Ground-state conditions on ⟨Z⟩ for the mixed-field Ising antiferromagnet on a bond-depleted square lattice, J = (0.3, 1, 0.8, 0.5), g = 1.5, h = 0.6

Spins 1/2 with Pauli matrices X, Y, Z sit on an infinite square lattice with 1/4 of its bonds removed. Its 2D cell has four sites (A1, A2, B1, B2), and A1(1,0) is A1 shifted by (1,0) cells. Each cell's six bonds form four symmetry classes:
class 1, J₁ = 0.3: A1–A1(1,0), A2–A2(1,0) (making chains)
class 2, J₂ = 1: A1–B2, A2–B1 (making dimers)
class 3, J₃ = 0.8: A1–A2 (making dimers)
class 4, J₄ = 0.5: B1–B2(0,1) (making dimers)
H = Σ J ZᵢZⱼ − h Σ Xᵢ − g Σ Zᵢ counts each bond once, with g = 1.5 and h = 0.6. Bound m(B), the mean of ⟨Z⟩ over the B sites, from both sides, for every periodic state that has the least energy per site, e.

Bounds and ranges are rounded outwards (lower ends down, upper ends up), and a tiny safety margin can shift even round values. Widths and percentages come from the printed numbers.

Let z₁, z₂, z₃, z₄ be the means of ⟨ZZ⟩ over each class, x(A), x(B) those of ⟨X⟩ over each letter's sites and m(A), m(B) those of ⟨Z⟩ over each letter's sites. Then e = 0.15 z₁ + 0.5 z₂ + 0.2 z₃ + 0.125 z₄ − 0.3 x(A) − 0.3 x(B) − 0.75 m(A) − 0.75 m(B). A ground state is stationary, ⟨[H, O]⟩ = 0 for any local O. It is also stable, ⟨P†[H, P]⟩ ≥ 0, as no local operator P can lower its energy (Bratteli–Kishimoto–Robinson). Both conditions are linear in the state, so they survive averaging over symmetries.

Call B1 site 0 and its neighbours A2, B2(0,1) sites 1 to 2. Then
  [H, Z₀]/2i = 0.6 Y₀
  [H, Y₀]/2i = 1.5 X₀ − 0.6 Z₀ − X₀Z₁ − 0.5 X₀Z₂
For P = aZ₀ + ibY₀, stability reads a²(0.6 x(B)) + 2ab(0.6) + b²(1.5 m(B) + 0.6 x(B) − z₂ − 0.5 z₄) ≥ 0 for all real a and b. In particular a = ±b gives 1.2 x(B) + 1.5 m(B) − z₂ − 0.5 z₄ + 1.2 ≥ 0 and 1.2 x(B) + 1.5 m(B) − z₂ − 0.5 z₄ − 1.2 ≥ 0.
Stationarity of Y₀Z₁, with equivalent strings merged, is
  −x(B) + 1.5 ⟨X₀Z₁⟩ + 0.6 ⟨Y₀Y₁⟩ − 0.6 z₂ − 0.5 ⟨X₀Z₁Z₂⟩ = 0.

Any state bounds e from above. These repeat a unit along the given cell vectors, perhaps with commuting or disjoint gates on top, so that interval arithmetic can evaluate them on the infinite lattice.
optimized unit | repeated by | e ≤
eight unentangled spins | (2,0) (0,1) | −1.2066
eight spins with 12 commuting gates exp(−iθSᶻSᶻ), one a bond, in local axes | (2,0) (0,1) | −1.2124
one 16-site cluster | (4,0) (2,−1) | −1.2128
one 16-site cluster joined by three 4-site and one 2-site gate | (2,0) (0,2) | −1.2137

The matrix ⟨P†Q⟩ over any list of operators is positive semidefinite in every state. A ground state averaged over symmetries keeps its energy, so entries can be equated under translations and 4 point operations, and many vanish or coincide by spin symmetries and time reversal. Optimizing over the remaining entries, or moments, is a semidefinite program, whose dual certificate is verified in interval arithmetic. Lists are centred on A1 and B1, with 1 included, and reach is the sum of an operator's sites' distances from the centre, in bonds. This positivity uses X, Y, Z to reach 3 (75+51); H's own bond strings to reach 5 (28+18); other Pauli strings on bonds to reach 1 (32+16). Stability uses X, Y, Z to reach 1 (15+9); bond strings to reach 1 (36+18). The equations come from those short products O of two listed operators whose commutator needs no new moment. Each row minimizes and maximizes m(B), and also e where no trial energy is assumed.
row | constraints | moments | equations | m(B) | width, of the possible 2 | e | seconds for m(B)
1 | positivity, and e at most the unentangled state's | 1271 | 0 | 0.322 to 0.718 | 20% | ≥ −1.2192 | 2
2 | positivity, and e at most the best trial state's | 1271 | 0 | 0.390 to 0.655 | 13% | ≥ −1.2192 | 2
3 | positivity and stationarity, with no trial state | 1271 | 84 | −0.981 to 0.958 | 97% | −1.2187 to 2.5280 | 2
4 | row 3, and stability for P on one site | 1271 | 84 | 0.456 to 0.686 | 12% | −1.2187 to −1.0666 | 3
5 | row 3, and stability for sums of one-site operators | 1271 | 84 | 0.481 to 0.665 | 9.2% | −1.2187 to −1.1067 | 3
6 | row 5, with bond strings in those sums | 1492 | 137 | 0.514 to 0.659 | 7.3% | −1.2185 to −1.1532 | 6
7 | row 6 without stationarity | 1492 | 0 | 0.509 to 0.665 | 7.8% | −1.2189 to −1.1464 | 4
8 | row 6, and e at most the best trial state's | 1492 | 137 | 0.518 to 0.577 | 3.0% | ≥ −1.2185 | 7
9 | row 8 with longer lists | 3390 | 409 | 0.520 to 0.557 | 1.9% | ≥ −1.2166 | 48

Row 9 takes H's own bond strings to reach 7 (48+40); other Pauli strings on bonds to reach 3 (112+48) for positivity and X, Y, Z to reach 2 (39+21) for stability. The trial energy alone (row 2) leaves a window of 0.265, stability and stationarity alone (row 6) leave 0.145, and together (row 8) they leave 0.059. With no wavefunction at all, the conditions prove e ≤ −1.1532, which is weaker than even the unentangled state.

The rows' certificates aren't printed. Row 9 gives the best lower bound on e, and a trial state the best upper one. So −1.2166 ≤ e ≤ −1.2137, which is 0.0071 to 0.0100 below the unentangled state's −1.2066. Diagonalizing 16 sites with periods (4,0) (0,1) gives an uncertified −1.2150.
The result is 0.520 ≤ m(B) ≤ 0.557, from row 9. The unentangled state has 0.519, which is ruled out, and the best trial state has 0.525. Row 8 also bounds other symmetry-averaged means:
mean | proved range
z₁ | −0.748 to −0.587
z₂ | −0.352 to −0.263
z₃ | −0.759 to −0.649
ZZ on A1–A2(1,0) (2 steps apart) | 0.603 to 0.767
ZZ on A1–B2(1,0) (2 steps apart) | 0.330 to 0.426
ZZ on A1–B1(1,0) (3 steps apart) | −0.338 to −0.171

At other fields, row 6 needs no trial state to give:
h | m(B) | e | width of e's range, relative to its lower end
0.2 | 0.499 to 0.740 | −1.0348 to −0.8612 | 17%
0.4 | 0.509 to 0.704 | −1.1154 to −1.0030 | 10%
0.8 | 0.515 to 0.608 | −1.3445 to −1.3109 | 2.5%
1 | 0.508 to 0.557 | −1.4914 to −1.4747 | 1.1%
1.4 | 0.471 to 0.481 | −1.8215 to −1.8161 | 0.30%